Moment hierarchy for the transverse-field Ising antiferromagnet on the hexagonal close-packed lattice, J = (1, 1), h = 4

Spins 1/2 with Pauli matrices X, Y, Z sit on the infinite hexagonal close-packed lattice. Its 3D cell has two sites (A1, A2), and A1(1,0,0) is A1 shifted by (1,0,0) cells. Each cell's twelve bonds form two symmetry classes:
class 1, J₁ = 1: A1–A1(1,0,0), A1–A1(0,1,0), A1–A1(1,1,0), A2–A2(1,0,0), A2–A2(0,1,0), A2–A2(1,1,0) (in a layer, making sheets)
class 2, J₂ = 1: A1–A2, A1–A2(−1,0,0), A1–A2(0,1,0), A1–A2(0,0,−1), A1–A2(−1,0,−1), A1–A2(0,1,−1) (between layers, making a connected net)
H = Σ J ZᵢZⱼ − h Σ Xᵢ counts each bond once, with h = 4. Bound the ground-state energy per site, e.

Bounds and proved ranges are rounded outwards (lower ends down, upper ends up). Gaps and percentages come from the printed numbers.

Let z₁, z₂ be the means of ⟨ZZ⟩ over each class and x that of ⟨X⟩ over the sites. Then e = 3z₁ + 3z₂ − 4x. Squares give a first bound. Products are symmetrized, so that anticommuting strings cancel, and a string outside H is bounded by ±1.
Call A1 site 0 and A1(1,0,0), A1(−1,0,0), A1(0,1,0), A1(0,−1,0), A1(1,1,0), A1(−1,−1,0), A2, A2(−1,0,0), A2(0,1,0), A2(0,0,−1), A2(−1,0,−1), A2(0,1,−1) sites 1 to 12, with T₁ = Z₀Z₁+Z₀Z₂+Z₀Z₃+Z₀Z₄+Z₀Z₅+Z₀Z₆, T₂ = Z₀Z₇+Z₀Z₈+Z₀Z₉+Z₀Z₁₀+Z₀Z₁₁+Z₀Z₁₂ and T₃ = X₀. For V = −1.4 − 0.1 T₁ − 0.1 T₂ + T₃,
  0 ≤ V² = 1.96 + 0.28 T₁ + 0.28 T₂ − 2.8 T₃ + 0.01 T₁² + 0.02 T₁T₂ − 0.2 T₁T₃ + 0.01 T₂² − 0.2 T₂T₃ + T₃².
On average T₁ = 6z₁, T₂ = 6z₂, T₃ = x, T₁² ≤ 24 + 12z₁, T₁T₂ ≤ 24 + 12z₂, T₁T₃ = 0, T₂² ≤ 24 + 12z₁, T₂T₃ = 0 and T₃² = 1, so 1.92 z₁ + 1.92 z₂ − 2.8 x ≥ −3.92.
Multiplying by 10/7 gives e ≥ −5.6 + R, with the remainder R = 0.25715 z₁ + 0.25715 z₂ (rounded away from zero). Since z₁ ≥ −1 and z₂ ≥ −1, R ≥ −0.5143. So e ≥ −6.1143.

Any state bounds e from above. These repeat a unit along the given cell vectors, perhaps with commuting or disjoint gates on top, so that interval arithmetic can evaluate them on the infinite lattice.
optimized unit | repeated by | e ≤
two unentangled spins | (1,0,0) (0,1,0) (0,0,1) | −4 + 10⁻⁶
two spins with 12 commuting gates exp(−iθSᶻSᶻ), one a bond, in local axes | (1,0,0) (0,1,0) (0,0,1) | −4.2459
one 16-site cluster | (2,0,0) (1,2,1) (1,2,−1) | −4.1402
one 16-site cluster joined by four 4-site gates | (2,0,0) (1,2,1) (1,2,−1) | −4.1979

The matrix ⟨P†Q⟩ over any list of operators is positive semidefinite in every state. A ground state averaged over symmetries keeps its energy, so entries can be equated under translations and 24 point operations, and many vanish or coincide by spin symmetries and time reversal. Optimizing over the remaining entries, or moments, is a semidefinite program, whose dual certificate is verified in interval arithmetic. The list is centred on A1, with 1 included, and reach is the sum of an operator's sites' distances from the centre, in bonds. For example, with A1, A1(1,0,0), A2, A1(−1,0,0) as sites 0 to 3, the matrix's real part includes
P \ Q | Z₀ | Z₁ | Z₂ | Z₃ | iY₀
Z₀ | 1 | z₁ | z₂ | z₁ | x
Z₁ | z₁ | 1 | z₂ | ⟨Z₁Z₃⟩ | 0
Z₂ | z₂ | z₂ | 1 | ⟨Z₂Z₃⟩ | 0
Z₃ | z₁ | ⟨Z₁Z₃⟩ | ⟨Z₂Z₃⟩ | 1 | 0
iY₀ | x | 0 | 0 | 0 | 1

rung | operators added (how many) | moments | e ≥ | relative gap to −4.2459 | uncertified z₁, z₂, x | seconds
1 | X, Y, Z to reach 1 (39); H's own bond strings to reach 1 (12) | 38 | −4.3906 | 3.4% | −0.13, −0.13, 0.90 | <0.1
2 | X, Y, Z to reach 2 (171); H's own bond strings to reach 2 (36) | 212 | −4.2992 | 1.3% | −0.10, −0.10, 0.93 | 0.2
3 | other Pauli strings on bonds to reach 2 (288) | 1200 | −4.2888 | 1.0% | −0.09, −0.09, 0.93 | 3
4 | X, Y, Z to reach 3 (459) | 1936 | −4.2819 | 0.85% | −0.09, −0.09, 0.94 | 14

Starting from rung 3's −4.2888, each group of operators is either dropped or extended by one shell, and the extensions' gains were used to choose rung 4:
operators | e ≥ if dropped | next reach (how many) | moments | e ≥ if extended
X, Y, Z | −4.3865 | 3 (459) | 1936 | −4.2819
H's own bond strings | −4.2888 | 3 (120) | 1586 | −4.2888
other Pauli strings on bonds | −4.2992 | not run | – | –
Dropping X, Y, Z costs most, 0.0977 or 228% of that rung's gap. Of the extensions that were run, that of X, Y, Z gains most, 0.0069 or 16% of that rung's gap.

Rung 4 raises the −6.1143 worked out above to −4.2819, with a separate certificate that isn't printed. So −4.2819 ≤ e ≤ −4.2459, which is 0.2459 to 0.2819 below the unentangled state's −4. Minimizing and maximizing a mean under rung 3 and e ≤ −4.2459 bounds it too.
symmetry-averaged mean | rung 4, uncertified | best trial state | proved range
z₁ | −0.087 | −0.068 | −0.146 to −0.033
z₂ | −0.087 | −0.068 | −0.153 to −0.038
x | 0.939 | 0.960 | 0.867 to 0.977
ZZ on A1–A2(1,1,0) (2 steps) | 0.054 | not run | −0.016 to 0.176
ZZ on A1–A1(0,0,1) (2 steps) | 0.053 | not run | −0.089 to 0.243
ZZ on A1–A2(2,1,0) (3 steps) | −0.017 | not run | −0.101 to 0.057
ZZ on A1–A1(1,−1,1) (3 steps) | −0.006 | not run | not run

At other values of h, rung 3 and a state with commuting gates, its repeating unit and angles chosen afresh for each row, give these bounds, beside the rung's uncertified means:
h | e ≥ | e ≤ | relative gap | z₁ | z₂ | x | ZZ on A1–A2(1,1,0)
1 | −2.1355 | −2.1267 | 0.41% | −0.31 | −0.31 | 0.29 | 0.43
2 | −2.5976 | −2.5282 | 2.7% | −0.21 | −0.22 | 0.64 | 0.29
3 | −3.3788 | −3.2939 | 2.6% | −0.12 | −0.13 | 0.87 | 0.11
5 | −5.2369 | −5.2114 | 0.49% | −0.07 | −0.07 | 0.96 | 0.04
6 | −6.2020 | −6.1854 | 0.27% | −0.06 | −0.06 | 0.97 | 0.03
8 | −8.1571 | −8.1488 | 0.10% | −0.05 | −0.05 | 0.98 | 0.02